Hydrogen in a spherical cavity: Temple and Lehmann bounds

In atomic units, H = −½∇² − 1/r acts in the 3D continuum region r < 2, with ψ = 0 at r = 2. Enclose E, the lowest level with ℓ = 2. Levels are counted within that sector.

Bounds, including intermediate ones, are rounded outwards (lower ones down, upper ones up). Gaps and percentages come from the printed numbers.

If E < ρ ≤ E₂, the second level, then (H − E)(H − ρ) ≥ 0. That gives Temple's E ≥ ⟨H⟩ − variance/(ρ − ⟨H⟩) whenever ⟨H⟩ < ρ. Removing the wall at r = 2 lowers every level, to the Coulomb level n = 2 + 2 = 4, so E₂ ≥ −1²/(2·4²) = −0.03125. A share 0.073 of the kinetic energy holds −1/r above its level n = 3, −(1/18)/0.073. The other 0.927 sees the empty cavity, whose second level exceeds 10.33, so E₂ ≥ 0.927·10.33 − (1/18)/0.073 ≥ 8.814. The tangent 1/r ≤ (19/32)/r² + 8/19 turns the empty cavity's Bessel order 5/2 into 9/4. That function's second positive zero exceeds 8.757, so E₂ ≥ 8.757²/8 − 8/19 ≥ 9.164. Rounding down, take ρ = 9.1.

Put r = 2x and write the radial function as r² f(x). On 0 < x < 1,
  Hf = [−x f″ − 6f′ − 4f]/(8x).
The measure is x⁶ dx, and f needs f(1) = 0. The first three basis functions are
  f₁ = 1 − x,  Hf₁ = (1/4)/x + 1/2
  f₂ = x − x²,  Hf₂ = −(3/4)/x + 5/4 + ½x
  f₃ = x² − x³,  Hf₃ = −7/4 + (5/2)x + ½x²
i, j | ⟨fᵢ, fⱼ⟩ | ⟨fᵢ, Hfⱼ⟩ | ⟨Hfᵢ, Hfⱼ⟩
1, 1 | 1/252 | 5/336 | 151/1680
1, 2 | 1/360 | 23/2016 | 19/210
2, 2 | 1/495 | 1/105 | 1009/10080
1, 3 | 1/495 | 13/1440 | 367/4032
2, 3 | 1/660 | 127/15840 | 713/6720
3, 3 | 1/858 | 7/990 | 41/352

Alone, f₁ has ⟨H⟩ = 15/4 ≈ 3.75 and variance 8.588. Subtracting 8.588/5.35 ≈ 1.61 gives E ≥ 2.14.
The 2×2 secular equation 336ε² − 5000ε + 12925 = 0 has roots 3.3304 and 11.551 (rounded up), so E ≤ 3.3304. Lehmann's vector, which maximizes the Temple bound, is near
  f = 13f₁ − 10f₂ = 13 − 23x + 10x²,
  Hf = (43/4)/x − 6 − 5x,
with ⟨H⟩ = 5555/1668 ≈ 3.330336 and variance 0.04999. Subtracting 0.04999/5.770 ≈ 0.008664 gives E ≥ 3.32167.
The 3×3 secular equation 112ε³ − 4180ε² + 38533ε − 86086 = 0 has roots 3.3291, 9.3812 and 24.612 (rounded up), so E ≤ 3.3291. Lehmann's vector is near
  f = 11f₁ − 6f₂ − 2f₃ = 11 − 17x + 4x² + 2x³,
  Hf = (29/4)/x + 3/2 − 8x − x²,
with ⟨H⟩ = 332241/99716 ≈ 3.331873 and variance 0.05597. Subtracting 0.05597/5.768 ≈ 0.009704 gives E ≥ 3.32216.

More polynomials close the gap, which is given relative to Δ = E₂ − E ≈ 5.99:
functions | Ritz upper | Temple with Ritz's vector | Lehmann lower | gap/Δ | seconds
1 | 3.8 | 2.1 | 2.1 | 0.28 | 0.001
2 | 3.3304 | 3.3213 | 3.3219 | 0.0014 | 0.002
3 | 3.3291 | 3.3120 | 3.3222 | 0.0012 | 0.003
4 | 3.327511 | 3.327465 | 3.327492 | 3.2e-6 | 0.004
6 | 3.327509158 | 3.327509065 | 3.327509128 | 5.0e-9 | 0.007

The lower bound that each floor gives, with three functions (the last is min Hψ/ψ for a polynomial with one node):
floor | ρ | Lehmann
free atom | −0.03125 | no bound
shared kinetic energy | 8.814 | 3.32175
inverse-square tangent | 9.164 | 3.32237
local energy | 9.31 | 3.32267
At ρ = 9.1, raising the lower bound from 3.3222 to 3.327509128 closes 77% of the 3-function gap.

The sector's lowest level of H + g/r is concave in g, with slope ⟨1/r⟩. Local-energy bounds put it above 3.41071 at g = 0.1, above 3.24412 at g = −0.1 and below 3.32751 at g = 0. The two chords give 0.8320 ≤ ⟨1/r⟩ ≤ 0.8339. By the virial theorem the mean pressure on the wall is P = (2E + ⟨1/r⟩)/(32π), so 0.074474 ≤ P ≤ 0.074494, or about 2200 GPa.